Testing a local energy checked on a grid for a Morse-like well

A particle on the line has H = −d²/dx² + V with V = (1/4)e^(−3x) − 2e^(−2x) (ħ²/2m = 1). E₀ is its lowest energy. Put y = e^(−x) > 0, so that y′ = −y and V = y³/4 − 2y². Let C be the least value of Hξ/ξ at y = 1/2, 1 and 2, where ξ > 0 has −ξ′/ξ = 5/2 − 3y/2. Prove or refute the claim E₀ ≥ C.

Bounds are rounded outwards (lower ones down, upper ones up). Gaps and percentages come from the rounded numbers as printed.

The local energy is y³/4 − 2y² + 3y/2 − (9y²/4 − 15y/2 + 25/4) = y³/4 − 17y²/4 + 9y − 25/4, with the values
  y = 1/2: 1/32 − 17/16 + 9/2 − 25/4 = −89/32
  y = 1: 1/4 − 17/4 + 9 − 25/4 = −5/4
  y = 2: 2 − 17 + 18 − 25/4 = −13/4
so C = −13/4 = −3.25. But at y = 4 it is 16 − 68 + 36 − 25/4 = −89/4, which is lower, so Barta's inequality with ξ does not give C.

Take ψ = φ = y⁷ e^(−3y/2), so that ψ′/φ = 3y/2 − 7. Averaging over the normalized φ², ⟨yⁿ⁺¹⟩/⟨yⁿ⟩ = (n + 14)/3, so ⟨y⟩ = 14/3, ⟨y²⟩ = 70/3 and ⟨y³⟩ = 1120/9. Then
  kinetic = ⟨9y²/4 − 21y + 49⟩ = 105/2 − 98 + 49 = 7/2
  potential = ⟨y³/4 − 2y²⟩ = 280/9 − 140/3 = −140/9
and E₀ ≤ 7/2 − 140/9 = −217/18 < −12.05. That is less than C, so the claim is false.

A valid lower bound. For real W(x), integrating ‖ψ′ + Wψ‖² by parts gives H = A†A + U, with A = d/dx + W and U = V + W′ − W². As A†A ≥ 0, E₀ ≥ inf U, and a number lies under U if the difference can be written with no negative term. With W = by + a, U = y³/4 − (b² + 2)y² − (2ab + b)y − a², and inf U is largest near a = 3.85 and b = −0.817. For W = 15/4 − 3y/4,
  W′ = 3y/4 and W² = 9y²/16 − 45y/8 + 225/16
  U = y³/4 − 41y²/16 + 51y/8 − 225/16
  U + 121/8 = y³/4 − 41y²/16 + 51y/8 + 17/16 = (y − 26/5)²(y/4 + 3/80) + y/200 + 97/2000 ≥ 0
so E₀ ≥ −121/8 > −15.13.

So −15.13 ≤ E₀ ≤ −12.05, a gap of 45% of the zero-point energy (6.81). Numerically (uncertified) E₀ ≈ −12.148. On the same scale the lower bound misses it by 44%, and the upper by 1.4%. C = −3.25 lies above the numerical E₀ by 131% of that scale.